Ten quantum particles joined as a tree with five leaves: bounds from springs

Ten distinguishable particles of mass 1, except that number 10 has mass 10, move in the one-dimensional continuum at zero total momentum. They are bonded along 1–2, 1–3, 2–6, 2–8, 2–10, 3–4, 3–5, 6–7, 8–9, and H = Σpᵢ²/2mᵢ + Σ_bonds v(r), with ħ = 1. Bound the ground-state energy E for v = ln r and v = r⁴.

Bounds are rounded outwards (lower ones down, upper ones up), and the constants in their formulas in the safe direction. Percentages come from the printed numbers.

If the kinetic energy is at least Σap², with each p conjugate to its bond, then E is at least the sum of the lowest levels e(a) of ap² + v. The naive split divides each particle's 1/2m equally among its bonds. Any springs kr²/2 on the bonds give a split that wastes nothing: if their ground state has ⟨r²⟩ = (1/2)D on a bond, then a = kD²/2 and p = Σₗ⟨rₗ·r⟩pₗ/⟨r²⟩ (optimized Hall–Post). In the tables D, a and e are rounded down in turn, and sums count each bond of a row. For k = 1 the normal modes' z = ω² solve (z − 1)(z² − 3z + 1)(10z⁶ − 131z⁵ + 612z⁴ − 1231z³ + 1021z² − 262z + 19) = 0, and are 0.124, 0.243, 0.382, 1, 1.38, 2.23, 2.62, 4.01, 5.12, so Σω = ΣD ≈ 11.0.
bonds | naive a | D | a
1–2 | 1/4 + 1/8 = 3/8 | 1.18852 | 0.70628
1–3 | 1/4 + 1/6 = 5/12 | 1.23555 | 0.76329
2–6, 2–8 | 1/8 + 1/4 = 3/8 | 1.21469 | 0.73773
2–10 | 1/8 + 1/20 = 7/40 | 0.80160 | 0.32128
3–4, 3–5 | 1/6 + 1/2 = 2/3 | 1.32716 | 0.88067
6–7, 8–9 | 1/4 + 1/2 = 3/4 | 1.35141 | 0.91315

For v = ln r, scaling gives e(a) ≥ −0.529838 + (ln a)/2. The best springs obey k ∝ 1/D, solved by iteration (0.1 s) and rounded.
bond | naive e | e at k = 1 | tuned k | D | a | e
1–2 | −1.0203 | −0.7038 | 0.54 | 1.5982 | 0.6896 | −0.7157
1–3 | −0.9676 | −0.6649 | 0.49 | 1.7636 | 0.7620 | −0.6658
2–6 (×2) | −1.0203 | −0.6820 | 0.52 | 1.6661 | 0.7217 | −0.6930
2–10 | −1.4014 | −1.0976 | 1 | 0.8619 | 0.3714 | −1.0251
3–4 (×2) | −0.7326 | −0.5934 | 0.42 | 2.0407 | 0.8745 | −0.5969
6–7 (×2) | −0.6737 | −0.5753 | 0.41 | 2.0931 | 0.8981 | −0.5836
Summing over bonds gives E ≥ −8.2425 (naive), −6.1677 (k = 1) and −6.1536 (tuned k). Parabolas α + 5.39 kr²/2 that touch v lie above it, so envelope theory gives Σα + (1/2)Σω ≤ −9.0026 + 3.8764 × √5.39, and E ≤ −0.0030. A Gaussian with variances sD has ⟨H⟩ ≤ 0.96909/s + 4.5 ln s − 3.3102, so E ≤ −5.7198 at s = 0.215. Write it as exp(−ρ²/4s). Any function of this hyperradius ρ sees at most −0.43071∇² + 9 ln ρ − 12.679 in 9 dimensions, the operator that reproduces those terms, so E ≤ −5.7996. On a tree, a product of two-body ground states has no cross terms, so E ≤ 8 e(1) + e(11/20) ≤ −5.0674, as e(1) ≤ −0.529837.
Thus −6.1536 ≤ E ≤ −5.7996. Relative to ⟨T⟩ = 4.5, the three splits fall short by 54%, 8.2% and 7.9%, and the envelope misses by 129%. Tuning the springs closes 4% of the gap left at k = 1.

For v = r⁴, scaling gives e(a) ≥ 1.06036 a^(2/3). The best springs obey k ∝ D, solved by iteration (0.1 s) and rounded.
bond | naive e | e at k = 1 | tuned k | D | a | e
1–2 | 0.5514 | 0.84095 | 0.92 | 1.24566 | 0.71376 | 0.84687
1–3 | 0.5915 | 0.88561 | 0.94 | 1.27431 | 0.76321 | 0.88555
2–6 (×2) | 0.5514 | 0.86573 | 0.93 | 1.26502 | 0.74412 | 0.87072
2–10 | 0.3317 | 0.49740 | 0.69 | 0.93104 | 0.29905 | 0.47418
3–4 (×2) | 0.8092 | 0.97423 | 0.99 | 1.33528 | 0.88257 | 0.97563
6–7 (×2) | 0.8753 | 0.99804 | 1 | 1.35466 | 0.91755 | 1.00124
Summing over bonds gives E ≥ 5.9464 (naive), 7.89996 (k = 1) and 7.90178 (tuned k). Parabolas α + 1.94 kr²/2 that touch v lie below it, so envelope theory gives Σα + (1/2)Σω ≥ −1.8574 + 5.3462 × √1.94, and E ≥ 5.5889. A Gaussian with variances sD has ⟨H⟩ ≤ 1.3366/s + 43.438 s², so E ≤ 8.0611 at s = 0.249. Functions of its hyperradius see at most −0.59405∇² + 0.43877 ρ⁴ in 9 dimensions, so E ≤ 8.0137. On a tree, a product of two-body ground states has no cross terms, so E ≤ 8 e(1) + e(11/20) ≤ 9.1948, as e(1) ≤ 1.06037.
Thus 7.90178 ≤ E ≤ 8.0137. Relative to the best upper bound, the three splits fall short by 26%, 1.4% and 1.4%, and the envelope misses by 30%. Tuning the springs closes 2% of the gap left at k = 1.